Three-index conditions on a few orbitals: HNAs with As–N at 2 Å, (7e, 7o)

The model geometry is Cs, with these bond lengths in Å: As–N 1.68; N–H 1.03. Angle: H–N–As 119°. From there As–N is set to 2 Å, the pieces moving rigidly. H is the Coulomb Hamiltonian of 7 electrons in the 7 natural orbitals of a ²A′ CASSCF/cc-pVDZ solution, with 17 inner orbitals (13 a′, 4 a″) kept full. This finite model is defined by its integrals in double precision, and its lower bounds say nothing about the continuum.

Orbitals (Cs labels; main atomic weights):
1 (a′): σ(N–H); N 2p 58%, H 1s 36%
2 (a′): σ(As–N); N 2p 58%, As 4p 38%
3 (a″): π(As–N); N 2p 51%, As 4p 48%
4 (a′): As 4p
5 (a″): π*(As–N); As 4p 52%, N 2p 48%
6 (a′): σ*(As–N); As 4p 52%, N 2p 29%
7 (a′): σ*(N–H); H 1s 56%, N 2p 29%

The determinant Φ with occupations |2221000⟩ and unpaired spins up lies at −2289.0730 hartree. E is H's lowest doublet eigenvalue, in millihartree (mEh) from there, and −E will be called the correlation energy. On which orbitals must T1 and T2′ be imposed to mend the DQG lower bound?

Energy bounds are rounded outwards (lower ones down, upper ones up). The gaps and percentages that follow come from the printed numbers.

⟨H⟩ is linear in the one- and two-electron density matrices (the moments), so its minimum under conditions that every state obeys is a lower bound, here certified in interval arithmetic. The minimizing moments are called the optimum. With annihilators a, occupations n = a†a and their total N, ⟨B†B⟩ ≥ 0 for any linear combination B of monomials aa (D), a†a† (Q) or a†a (G). For aaa (T1) or a†aa (T2), the three-electron terms cancel in ⟨B†B + BB†⟩ ≥ 0. T2′ is ⟨B†B + CC†⟩ ≥ 0, where C is of type a†aa and B adds single annihilators to it. With S_z = S = 1/2, the sum rules are ⟨X(N↑ − 4)⟩ = ⟨X(N↓ − 3)⟩ = ⟨XS₊⟩ = 0 for X = 1 or a†a.

Full CI (404 ²A′ functions) gives a state Ψ with the leading weights |2221000⟩ 0.811, |2201200⟩ 0.097, |2211100⟩ 0.032, |2111110⟩ 0.021, |2021020⟩ 0.012, |0221002⟩ 0.0068 and occupations 1.973, 1.934, 1.733, 1.001, 0.268, 0.066, 0.025. Ψ proves E ≤ −143.942 and is numerically exact, so a lower bound's gap to that is its own slack. DQG gives E ≥ −154.73 in 0.7 s, a gap of 10.788 mEh, or 7.5% of the correlation energy.

Restricted to k orbitals, T1 and T2′ are matrices with one row for each operator, or C(2k,3) + 2k C(2k,2) + 2k rows. The DQG optimum, with (uncertified) occupations 1.969, 1.923, 1.715, 1.000, 0.288, 0.075, 0.030, violates them by over 10⁻⁵ on 7 of the 21 pairs, 32 of the 35 triples and 35 of the 35 quadruples of orbitals. An eigenvalue is the least value of a condition's mean square over B with coefficients of norm 1. Each line below adds the conditions on one of the most violated sets to DQG, or on all sets of a size at once, as separate matrices.
orbitals | rows | lowest eigenvalue | E ≥ | DQG gap closed
{3,6} | 32 | −0.0033 | −154.70 | 0.3%
{3,5} | 32 | −0.0011 | −154.72 | 0.1%
{3,5,6} | 116 | −0.0078 | −154.54 | 1.8%
{2,4,6} | 116 | −0.0075 | −154.42 | 2.9%
{2,3,5} | 116 | −0.0061 | −154.61 | 1.1%
{2,3,5,6} | 288 | −0.016 | −152.94 | 17%
{3,4,5,6} | 288 | −0.0086 | −154.43 | 2.8%
{2,4,6,7} | 288 | −0.0086 | −154.17 | 5.2%
{1,3,5,6} | 288 | −0.0085 | −154.41 | 3.0%
all pairs | 672 | – | −154.69 | 0.4%
all triples | 4060 | – | −153.37 | 13%

Now grow the best of those quadruples, 2 [σ(As–N)], 3 [π(As–N)], 5 [π*(As–N)] and 6 [σ*(As–N)], by adding each time the orbital that exposes the lowest eigenvalue. The DQG optimum violates T1 on the set. Take B₁ = a₆↑a₃↓a₂↑ and B₂ = a₆↓a₃↑a₂↑ (braces are anticommutators).
rounded mean of | Ψ | DQG
{B₁†, B₁} = n₂↑n₃↓n₆↑ + (1−n₂↑)(1−n₃↓)(1−n₆↑) = 1 − n₂↑ − n₃↓ − n₆↑ + n₂↑n₃↓ + n₂↑n₆↑ + n₃↓n₆↑ | 0.0064 | 0.0017
{B₂†, B₂} = n₂↑n₃↑n₆↓ + (1−n₂↑)(1−n₃↑)(1−n₆↓) | 0.0057 | 0.0016
{B₁†, B₂} = [n₂↑ + (1−n₂↑)]a†₃↓a†₆↑a₆↓a₃↑ = a†₃↓a†₆↑a₆↓a₃↑ | 0.0034 | 0.0051
In the last column the cross term's size exceeds the Cauchy–Schwarz limit √(0.0017×0.0016) = 0.0016. For B = B₁ − B₂, ⟨B†B + BB†⟩ = 0.0017 + 0.0016 − 2×0.0051 = −0.0069, against 0.0053 in Ψ.
The DQG optimum violates T2′ on the set. Take B₁ = a†₆↓a₅↓a₅↑, B₂ = a†₂↓a₅↑a₃↓ and B₃ = a†₂↓a₅↓a₃↑.
rounded mean of | Ψ | DQG
{B₁†, B₁} = n₅↑n₅↓(1−n₆↓) + (1−n₅↑)(1−n₅↓)n₆↓ = n₆↓ + n₅↑n₅↓ − n₅↑n₆↓ − n₅↓n₆↓ | 0.1148 | 0.1253
{B₂†, B₂} = (1−n₂↓)n₃↓n₅↑ + n₂↓(1−n₃↓)(1−n₅↑) | 0.0217 | 0.0221
{B₃†, B₃} = (1−n₂↓)n₃↑n₅↓ + n₂↓(1−n₃↑)(1−n₅↓) | 0.0103 | 0.0058
{B₁†, B₂} = −[n₅↑ + (1−n₅↑)]a†₂↓a†₅↓a₆↓a₃↓ = −a†₂↓a†₅↓a₆↓a₃↓ | 0.0382 | 0.0476
{B₁†, B₃} = [n₅↓ + (1−n₅↓)]a†₂↓a†₅↑a₆↓a₃↑ = a†₂↓a†₅↑a₆↓a₃↑ | −0.0155 | −0.0204
{B₂†, B₃} = [(1−n₂↓) + n₂↓]a†₃↓a†₅↑a₅↓a₃↑ = a†₃↓a†₅↑a₅↓a₃↑ | −0.0016 | 0.0017
For B = B₁ − 2B₂ + 2B₃, the last column gives ⟨B†B + BB†⟩ = 0.1253 + 4×0.0221 + 4×0.0058 − 4×0.0476 − 4×0.0204 − 8×0.0017 = −0.0487, against 0.0408 in Ψ. With 288 rows on {2,3,5,6} (0.8 s), E ≥ −152.94: 17% of the DQG gap is closed.

Adding orbital 1, 4 or 7 would expose an eigenvalue of −0.0049, −0.0071 or −0.0054, so 4 [As 4p] is next. The previous optimum violates T1 on the enlarged set. Take B₁ = a₆↓a₆↑a₂↓ and B₂ = a₆↓a₄↓a₄↑.
rounded mean of | Ψ | optimum
{B₁†, B₁} = n₂↓n₆↑n₆↓ + (1−n₂↓)(1−n₆↑)(1−n₆↓) = 1 − n₂↓ − n₆↑ − n₆↓ + n₂↓n₆↑ + n₂↓n₆↓ + n₆↑n₆↓ | 0.0013 | 0.0017
{B₂†, B₂} = n₄↑n₄↓n₆↓ + (1−n₄↑)(1−n₄↓)(1−n₆↓) | 0.0008 | 0.0007
{B₁†, B₂} = [n₆↓ + (1−n₆↓)]a†₂↓a†₆↑a₄↓a₄↑ = a†₂↓a†₆↑a₄↓a₄↑ | −0.0002 | −0.0027
In the last column the cross term's size exceeds the Cauchy–Schwarz limit √(0.0017×0.0007) = 0.0011. For B = B₁ + B₂, ⟨B†B + BB†⟩ = 0.0017 + 0.0007 − 2×0.0027 = −0.0030, against 0.0017 in Ψ.
The previous optimum violates T2′ on the enlarged set. Take B₁ = a†₄↓a₄↑a₃↑, B₂ = a†₆↓a₄↑a₃↑ and B₃ = a†₂↓a₅↑a₄↑.
rounded mean of | Ψ | optimum
{B₁†, B₁} = n₃↑n₄↑(1−n₄↓) + (1−n₃↑)(1−n₄↑)n₄↓ = n₄↓ + n₃↑n₄↑ − n₃↑n₄↓ − n₄↑n₄↓ | 0.8531 | 0.8500
{B₂†, B₂} = n₃↑n₄↑(1−n₆↓) + (1−n₃↑)(1−n₄↑)n₆↓ | 0.8352 | 0.8293
{B₃†, B₃} = (1−n₂↓)n₄↑n₅↑ + n₂↓(1−n₄↑)(1−n₅↑) | 0.0134 | 0.0104
{B₁†, B₂} = −[n₃↑n₄↑ − (1−n₃↑)(1−n₄↑)]a†₆↓a₄↓ = (1 − n₃↑ − n₄↑)a†₆↓a₄↓ | 0.0031 | 0.0048
{B₁†, B₃} = [n₄↑ + (1−n₄↑)]a†₂↓a†₃↑a₅↑a₄↓ = a†₂↓a†₃↑a₅↑a₄↓ | 0.0164 | 0.0345
{B₂†, B₃} = −[n₄↑ + (1−n₄↑)]a†₂↓a†₃↑a₆↓a₅↑ = −a†₂↓a†₃↑a₆↓a₅↑ | −0.0823 | −0.0898
For B = B₁ − 2B₂ − 18B₃, the last column gives ⟨B†B + BB†⟩ = 0.8500 + 4×0.8293 + 324×0.0104 − 4×0.0048 − 36×0.0345 − 72×0.0898 = −0.1900, against 2.0071 in Ψ. With 580 rows on {2,3,4,5,6} (1.0 s), E ≥ −151.91: 26% of the DQG gap is closed.

Adding orbital 1 or 7 would expose an eigenvalue of −0.0081 or −0.0063, so 1 [σ(N–H)] is next. The previous optimum violates T1 on the enlarged set. Take B₁ = a₅↑a₄↑a₁↓ and B₂ = a₄↓a₄↑a₃↑.
rounded mean of | Ψ | optimum
{B₁†, B₁} = n₁↓n₄↑n₅↑ + (1−n₁↓)(1−n₄↑)(1−n₅↑) = 1 − n₁↓ − n₄↑ − n₅↑ + n₁↓n₄↑ + n₁↓n₅↑ + n₄↑n₅↑ | 0.1199 | 0.1195
{B₂†, B₂} = n₃↑n₄↑n₄↓ + (1−n₃↑)(1−n₄↑)(1−n₄↓) | 0.0013 | 0.0012
{B₁†, B₂} = [n₄↑ + (1−n₄↑)]a†₁↓a†₅↑a₄↓a₃↑ = a†₁↓a†₅↑a₄↓a₃↑ | −0.0060 | −0.0152
In the last column the cross term's size exceeds the Cauchy–Schwarz limit √(0.1195×0.0012) = 0.0120. For B = B₁ + 6B₂, ⟨B†B + BB†⟩ = 0.1195 + 36×0.0012 − 12×0.0152 = −0.0197, against 0.0947 in Ψ.
The previous optimum violates T2′ on the enlarged set. Take B₁ = a†₁↑a₅↓a₄↓ and B₂ = a†₁↑a₃↓a₁↓.
rounded mean of | Ψ | optimum
{B₁†, B₁} = (1−n₁↑)n₄↓n₅↓ + n₁↑(1−n₄↓)(1−n₅↓) = n₁↑ − n₁↑n₄↓ − n₁↑n₅↓ + n₄↓n₅↓ | 0.8433 | 0.8468
{B₂†, B₂} = (1−n₁↑)n₁↓n₃↓ + n₁↑(1−n₁↓)(1−n₃↓) | 0.0028 | −0.0004
{B₁†, B₂} = [(1−n₁↑) + n₁↑]a†₄↓a†₅↓a₃↓a₁↓ = a†₄↓a†₅↓a₃↓a₁↓ | −0.0126 | −0.0355
The last column's −0.0004 for B₂ is already impossible, and the cross term makes it worse. For B = B₁ + 14B₂, ⟨B†B + BB†⟩ = 0.8468 − 196×0.0004 − 28×0.0355 = −0.2256, against 1.0393 in Ψ. With 1,024 rows on {1,2,3,4,5,6} (2.2 s), E ≥ −150.23: 42% of the DQG gap is closed.

Orbital 7 [σ*(N–H)] comes last. With 1,652 rows on {1,2,3,4,5,6,7} (7.0 s), E ≥ −144.824: 92% of the DQG gap is closed, and 0.882 mEh (0.61% of the correlation energy) is left.

Leaving one orbital out loses part of the full gain, from DQG to T1 and T2′ on all orbitals:
orbital | occupation in Ψ | E ≥ | share of the full gain lost
1 [σ(N–H)] | 1.973 | −151.07 | 63%
2 [σ(As–N)] | 1.934 | −151.38 | 66%
3 [π(As–N)] | 1.733 | −150.44 | 57%
4 [As 4p] | 1.001 | −148.55 | 38%
5 [π*(As–N)] | 0.268 | −150.45 | 57%
6 [σ*(As–N)] | 0.066 | −151.82 | 71%
7 [σ*(N–H)] | 0.025 | −150.23 | 55%